Josephson array at offset charge 1/2 on the kagome bilayer: moment bootstrap

On the infinite kagome bilayer (one layer directly above the other), each site has a phase θ and an integer charge n = −i∂/∂θ. A site has 4 in-plane bonds and 1 interlayer bond. With ν = n − 1/2 and θ_ij = θ_i − θ_j,
H = ½ Σ ν_i² − ¼ Σ_in-plane cos θ_ij − ¼ Σ_interlayer cos θ_ij.
Bound the ground-state energy per site, e.

Bounds and proved ranges are rounded outwards (lower ends down, upper ends up). Gaps come from the rounded bounds.

A first lower bound is an uncertainty relation. Let C + iS = ¼ Σ_in-plane exp i(θ − θ_j) + ¼ exp i(θ − θ_interlayer) around a site, so that C² + S² ≤ 25/16. For A = ν − i(1/2)S, A†A ≥ 0 reads ν² ≥ ½C − ¼S². A site's energy is at least ½ν² − ½C ≥ (1/8)C² − ¼C − 25/128, so e ≥ −41/128. Using instead ν² ≥ 1/4 and C ≤ 5/4 gives −1/2.

Trial states give the upper bounds −0.1293 from a mean-field product with ⟨n⟩ = 0.50 and |⟨exp iθ⟩| = 0.73; −0.1344 from a product of clusters of 3 sites.

The bootstrap works with the moments of a large periodic lattice's ground state, which stays a ground state when averaged over the space group, complex conjugation, the global phase and (θ, ν) → (−θ, −ν). Let 1 be a neighbour of site 0 across an in-plane bond and 2 be a neighbour across an interlayer bond, with a prime for another such neighbour, and average over the choices. Products are Weyl-ordered. Then
e = ½⟨ν²⟩ − ½⟨cos(θ₀ − θ₁)⟩ − (1/8)⟨cos(θ₀ − θ₂)⟩.
Minimizing this under constraints that the ground state obeys gives a lower bound. For any operators O, the matrix ⟨O†O′⟩ is positive (positivity), and ⟨[H, O]⟩ = 0 (stationarity). As no O can lower the energy, the matrix G(O, O′) = ½⟨O†[H, O′] + O′†[H, O]⟩ is positive too (stability). For example,
⟨[H, ν₀ exp i(θ₀ − θ₁)]⟩ = −1/8 − (3/8)⟨cos(θ₁ − θ₁′)⟩ − (1/8)⟨cos(θ₁ − θ₂)⟩ − ⟨ν₀ν₁ cos(θ₀ − θ₁)⟩ + ⟨ν₀² cos(θ₀ − θ₁)⟩ + (1/8)⟨cos(2θ₀ − 2θ₁)⟩ + (3/8)⟨cos(2θ₀ − θ₁ − θ₁′)⟩ + (1/8)⟨cos(2θ₀ − θ₁ − θ₂)⟩ = 0
⟨[H, ν₀ exp i(θ₀ − θ₂)]⟩ = −1/8 − ½⟨cos(θ₁ − θ₂)⟩ − ⟨ν₀ν₂ cos(θ₀ − θ₂)⟩ + ⟨ν₀² cos(θ₀ − θ₂)⟩ + (1/8)⟨cos(2θ₀ − 2θ₂)⟩ + ½⟨cos(2θ₀ − θ₁ − θ₂)⟩ = 0
G(ν, ν) = ½⟨cos(θ₀ − θ₁)⟩ + (1/8)⟨cos(θ₀ − θ₂)⟩
G(exp(iθ), exp(iθ)) = 1/2
G(ν exp(iθ), ν exp(iθ)) = 1/8 + (3/2)⟨ν²⟩ + ½⟨cos(θ₀ − θ₁)⟩ + (1/8)⟨cos(θ₀ − θ₂)⟩
G(exp(iθ), ν exp(iθ)) = 1/4 + ⟨ν²⟩

The first rung is positivity for the operators 1, ν₀, and ν_j and exp ±iθ_0j for the 5 neighbours j of site 0. Later rungs add stationarity and stability, which grow with the moments in use, and these groups of operators (not counting any that the first rung has):
phases (18 operators): exp iθ within two steps
far (48 operators): ν and exp iθ_ij on bonds with an end within one step
two-step (44 operators): exp iθ_ik for two-step paths ijk that contain site 0
doubles (70 operators): exp 2iθ_ij on bonds at site 0, and exp ±i(θ_ji + θ_jk) for paths ijk that contain site 0
kicks (32 operators): exp iθ_i times 1, ν_i, ν_j or exp iθ_ij on the same bonds
currents (20 operators): ν_i exp ±iθ_ij there
integers: ⟨O†N(N − 1)O′⟩ is positive for phase factors O, as N = n₀ or n₀ + n_j is a whole number
Each dual certificate is checked in interval arithmetic. Its residual is controlled by a priori bounds from ⟨ν²⟩ ≤ 1.6, which holds because e is at most the energy of n = 0.

Each row keeps the earlier constraints. Where there was a choice, the first column shows the gap that each candidate would leave, and the best was taken. Gaps to −0.1344 are relative to the best trial state's gain over the state n = 0, which is 1/8 + 0.1344 = 0.2594.
gap if added | added | moments | largest matrix | e ≥ | gap | seconds (other candidates excluded)
– | first rung | 17 | 17 | −0.2493 | 44% | 0.01
phases 44%, far 40%, two-step 35%, doubles 28%, kicks 24%, currents 25%, integers 44%, stationarity 44%, stability 44% | kicks | 55 | 32 | −0.1974 | 24% | 0.02
phases 22%, far 23%, two-step 23%, doubles 24%, currents 24%, integers 24%, stationarity 24%, stability 24% | phases | 86 | 44 | −0.1927 | 22% | 0.03
far 22%, two-step 22%, doubles 22%, currents 22%, integers 22%, stationarity 22%, stability 22% | far | 160 | 65 | −0.1915 | 22% | 0.08
two-step 21%, doubles 21%, currents 20%, integers 22%, stationarity 21%, stability 22% | currents | 196 | 85 | −0.1858 | 20% | 0.1
two-step 18%, doubles 16%, integers 16%, stationarity 18%, stability 17% | integers | 307 | 85 | −0.1753 | 16% | 0.2
two-step 14%, doubles 14%, stationarity 15%, stability 15% | two-step | 693 | 125 | −0.1710 | 14% | 0.7
doubles 13%, stationarity 13%, stability 14% | doubles | 1219 | 195 | −0.1679 | 13% | 3
stationarity 12%, stability 12% | stability | 1840 | 195 | −0.1658 | 12% | 9
– | stationarity | 1840 | 195 | −0.1654 | 12% | 12
The last rung has 112 stationarity equations. Its gap is 15% without currents, 14% without integers, 14% without far, 13% without doubles and still 12% without any one of stability, two-step, stationarity, kicks or phases.

Some optimal moments of the first and last rungs follow. They are uncertified, and quantities at an optimum use their unrounded values. Extremizing a moment on the last rung, with the energy held below the best trial state's, proves a range for it. A dash marks a first-rung moment that isn't in e, or a range that wasn't calculated.
moment | first rung | last rung | proved range
⟨ν²⟩ | 0.25 | 0.39 | 0.34 to 0.51
⟨cos(θ₀ − θ₁)⟩ | 0.60 | 0.58 | 0.47 to 0.62
⟨cos(θ₀ − θ₂)⟩ | 0.61 | 0.58 | 0.28 to 0.64
⟨ν₀ν₁⟩ | – | −0.055 | –
⟨cos(2θ₀ − 2θ₁)⟩ | – | 0.109 | –
At the last optimum, G(exp(iθ), ν exp(iθ))² ≤ G(exp(iθ), exp(iθ)) G(ν exp(iθ), ν exp(iθ)) reads 0.641² ≤ 0.500 × 1.07. In all, −0.1654 ≤ e ≤ −0.1344. Fitted to the last rung's moments, the operator A ≈ ν₀ − 0.27i Σ_in-plane sin θ_0j − 0.26i Σ_interlayer sin θ_0j + 0.047i Σ_in-plane sin 2θ_0j + 0.026i Σ_interlayer sin 2θ_0j has ⟨A†A⟩ = 0.023 before rounding, against 0.39 for its first term alone, so its square is a nearly tight constraint.

With kicks, phases, far, currents and integers added, at other Josephson couplings:
factor | e ≥ | trial state's e | ⟨ν²⟩
1/4 | 0.066 | 0.079 | 0.249 to 0.321
1/2 | −0.006 | 0.018 | 0.25 to 0.42
2 | −0.579 | −0.533 | 0.36 to 0.89
4 | −1.510 | −1.443 | 0.57 to 1.36